Weighted clusters for a compass–Heisenberg-type model on the NbO net, K = (1, 1), J = −0.1

Spins 1/2 with Pauli matrices σ = (X, Y, Z) sit on the infinite NbO net (a cubic net of square-planar sites). Its 3D cell has three sites (A1, A2, B), and A2(−1,−1,0) is A2 shifted by (−1,−1,0) cells. Each cell's six bonds form two symmetry classes:
class 1, K₁ = 1: x-bonds A1–A2, A1–A2(−1,−1,0) (making chains)
class 2, K₂ = 1: y-bonds A1–B(−1,0,0), A2–B; z-bonds A1–B(0,0,1), A2–B(0,1,1) (making sheets)
H = Σ K σᵞᵢσᵞⱼ + J Σ σᵢ·σⱼ counts each bond once, with J = −0.1. Here γ is the bond's own axis. Bound the ground-state energy per site, e.

Bounds are rounded outwards (lower ones down, upper ones up). Unless stated otherwise, gaps and percentages come from the printed numbers.

Let k₁, k₂ be the means of ⟨σᵞσᵞ⟩ over each class and c₁, c₂ those of ⟨σ·σ⟩ over each class. Then e = (2/3)k₁ + (4/3)k₂ − (1/15)c₁ − (2/15)c₂. A symmetry that permutes the bonds' axes permutes X, Y and Z with them, by a rotation that includes time reversal if the permutation is odd. One bond is diagonal in Bell states, with levels −0.7, −1.1, 0.9, 0.9. Term by term, e ≥ −2 × 1.1 = −2.2000.

Any state bounds e from above. These repeat a unit along the given cell vectors, perhaps with commuting or disjoint gates on top, so that interval arithmetic can evaluate them on the infinite lattice.
optimized unit | repeated by | e ≤
twelve unentangled spins | (1,1,2) (1,1,0) (1,−1,0) | −0.8222
twelve spins with 24 commuting gates exp(−iθSᶻSᶻ), one a bond, in local axes | (1,1,2) (1,1,0) (1,−1,0) | −0.9802
one 12-site cluster | (1,1,2) (1,1,0) (1,−1,0) | −0.9449
one 12-site cluster joined by three 4-site gates | (1,1,2) (1,1,0) (1,−1,0) | −0.9978

For Anderson's cluster bound, spread one cell's total couplings, 2 for k₁, 4 for k₂, −0.2 for c₁ and −0.4 for c₂, over the matching terms in a cluster, to make an operator W. Averaged over its symmetry copies, ⟨W⟩ = 3e in the ground state, so e ≥ λ/3 for its lowest eigenvalue λ. The weights can be tuned, and other terms added with weights that cancel over equivalent places, since neither changes that average. These are five of 38 clusters tried with tuned weights, each the best trade-off of bound and simplicity in its size range, except IV, picked as a weaker contrast:
I, a class-2 bond with four of its six neighbours: A1, B(−1,0,0), A2(−1,−1,−1), B(0,0,1), A2, A2(−1,−1,0)
II, a class-1 bond with its six neighbours: A1, A2, A1(1,1,0), A2(−1,−1,0), B, B(−1,0,0), B(0,0,1), B(0,1,1)
III, A1 with its four neighbours and six further sites: A1, A2, A2(−1,−1,0), B(−1,0,0), B(0,0,1), A2(−1,0,0), A2(0,−1,0), B, B(−1,−1,0), B(−1,0,1), B(0,1,1)
IV, a class-2 bond with five of its six neighbours and four further sites: A1, B(−1,0,0), A2(−1,−1,−1), A2(−1,0,0), A1(−1,0,−1), A2, A2(−1,−1,0), A1(−1,0,0), A1(0,1,0), B(−1,0,1), B(0,1,1)
V, A1 with its four neighbours and eight further sites: A1, A2, A2(−1,−1,0), B(−1,0,0), B(0,0,1), A2(−1,0,0), A2(0,−1,0), A1(1,0,1), A1(−1,0,−1), B, B(−1,−1,0), B(−1,0,1), B(0,1,1)

The table has certified lower bounds on e, with the number of free weights in brackets. The gap is from a row's best bound to the best trial state's energy, relative to that energy's magnitude, 0.9978.
cluster | sites | bonds by class | equal weights | tuned weights | added pair terms | added four-site terms | gap | seconds
I | 6 | 2+3 | −1.3681 | −1.2188 (4) | −1.2148 (16) | −1.2147 (47) | 22% | 0.4
II | 8 | 3+4 | −1.1926 | −1.1761 (2) | −1.1706 (7) | −1.1700 (26) | 17% | 0.8
III | 11 | 2+8 | −1.3026 | −1.1565 (4) | −1.1447 (20) | not run | 15% | 3
IV | 11 | 4+8 | −1.3384 | −1.2494 (4) | −1.1873 (25) | not run | 19% | 2
V | 13 | 2+10 | −1.2476 | −1.1419 (6) | −1.1187 (29) | not run | 12% | 28
On V, tuned weights close 42% of the gap from −1.2476 and added pair terms 9.3%. The 8 sites of II beat the 11 of IV by 0.0173.

Number the sites of V from 1 to 13. Each row's terms share its weight evenly.
for | terms | equal weight | mean in a ground state of that W | tuned weight
k₁ | 1–2, 1–3 | 2 | −0.703 | 2
k₂ | 1–4, 1–5 | 0.8 | −0.328 | 2.74
k₂ | 2–10, 2–13, 3–11, 3–12 | 1.6 | −0.492 | 0.86
k₂ | 4–6, 5–7 | 0.8 | −0.747 | 0.15
k₂ | 4–9, 5–8 | 0.8 | −0.648 | 0.25
c₁ | 1–2, 1–3 | −0.2 | 0.259 | −0.2
c₂ | 1–4, 1–5 | −0.08 | −0.087 | −0.15
c₂ | 2–10, 2–13, 3–11, 3–12 | −0.16 | 0.359 | −0.07
c₂ | 4–6, 5–7 | −0.08 | 0.177 | −0.12
c₂ | 4–9, 5–8 | −0.08 | 0.685 | −0.06
Equal weights let k₂ be −0.747 on 4–6 but −0.328 on the equivalent 1–4. Tuning gives these two terms the weights 0.075 and 1.4, and both means become −0.562 in a mixture of the tuned W's lowest states. With these rounded weights, interval Cholesky factorization proves W ≥ −3.4258, so e ≥ −1.1420. The table's −1.1419 comes from a separate certificate, with the weights tuned to seven decimals.

That optimum still tells apart operators that the lattice makes equivalent. Added terms equalize the sets (a), (b) and (c) in turn, each the best of up to four tried, using five of the 23 further free weights.
set | added terms | mean just before its turn | weight
(a) | Y₁Y₁₀, Y₁Y₁₁, Z₁Z₁₂, Z₁Z₁₃ | −0.304 | 0.27
(a) | Y₂Y₄, Y₃Y₄, Z₂Z₅, Z₃Z₅ | −0.353 | −0.2
(a) | Y₇Y₁₀, Y₇Y₁₁, Z₆Z₁₂, Z₆Z₁₃ | −0.594 | −0.07
(b) | Y₄Y₁₀, Y₄Y₁₁, Z₅Z₁₃, Z₅Z₁₂ | 0.479 | 0.17
(b) | Y₅Y₁₃, Y₅Y₁₂, Z₄Z₁₀, Z₄Z₁₁ | 0.268 | −0.17
(c) | Y₁Y₁₂, Y₁Y₁₃, Z₁Z₁₀, Z₁Z₁₁ | 0.220 | −0.03
(c) | Y₂Y₅, Y₃Y₅, Z₂Z₄, Z₃Z₄ | 0.199 | −0.05
(c) | Y₆Y₁₂, Y₆Y₁₃, Z₇Z₁₀, Z₇Z₁₁ | 0.391 | 0.08
The ten earlier weights are now 2, 2.66, 0.9, 0.22, 0.22, −0.2, −0.17, −0.03, −0.11, −0.09. With this rounding, W ≥ −3.3859, so e ≥ −1.1287, a gain of 0.0133. With unrounded weights, the three steps bring 37%, 44% and 19% of the gain. The table's −1.1187 comes from a separate certificate, with all 29 free weights tuned to seven decimals.

The best lower bound is the table's entry for V with added pair terms, whose certificate isn't printed. So −1.1187 ≤ e ≤ −0.9978, which is 0.1756 to 0.2965 below the unentangled state's −0.8222. Diagonalizing 12 sites with periods (1,2,0) (1,1,2) (1,0,0) gives an uncertified −1.0594.
uncertified mean | optimum of cluster V | best trial state | difference × coefficient in e
k₁ | −0.5293 | −0.6529 | −0.0824
k₂ | −0.5331 | −0.3875 | 0.1941
c₁ | 0.1641 | −0.3196 | 0.0322
c₂ | 0.3299 | 0.5045 | −0.0233
The last column adds up to 0.1206, which differs from cluster V's gap of 0.1209 owing to rounding.

Retuning cluster III, without added terms, at other values of J gives these bounds, beside its uncertified means:
J | e ≥ | k₁ | k₂ | c₁ | c₂
−0.7 | −1.7166 | −0.37 | −0.52 | 0.45 | 0.61
−0.5 | −1.5050 | −0.39 | −0.56 | 0.39 | 0.56
−0.3 | −1.3161 | −0.42 | −0.58 | 0.33 | 0.49
0.1 | −1.3741 | −0.46 | −0.58 | −1.15 | −1.56
0.3 | −1.9547 | −0.44 | −0.59 | −1.17 | −1.62
0.7 | −3.1410 | −0.42 | −0.58 | −1.18 | −1.65
Used as a trial state at another J, the original ground state has energy e + ((2/3)c₁ + (4/3)c₂)(J + 0.1), which can't be below that row's bound. Since e ≤ −0.9978, J = 0.1 gives (2/3)c₁ + (4/3)c₂ ≥ (−1.3741 + 0.9978)/0.2 ≥ −1.882 and J = −0.7 gives (2/3)c₁ + (4/3)c₂ ≤ (−1.7166 + 0.9978)/(−0.6) ≤ 1.198.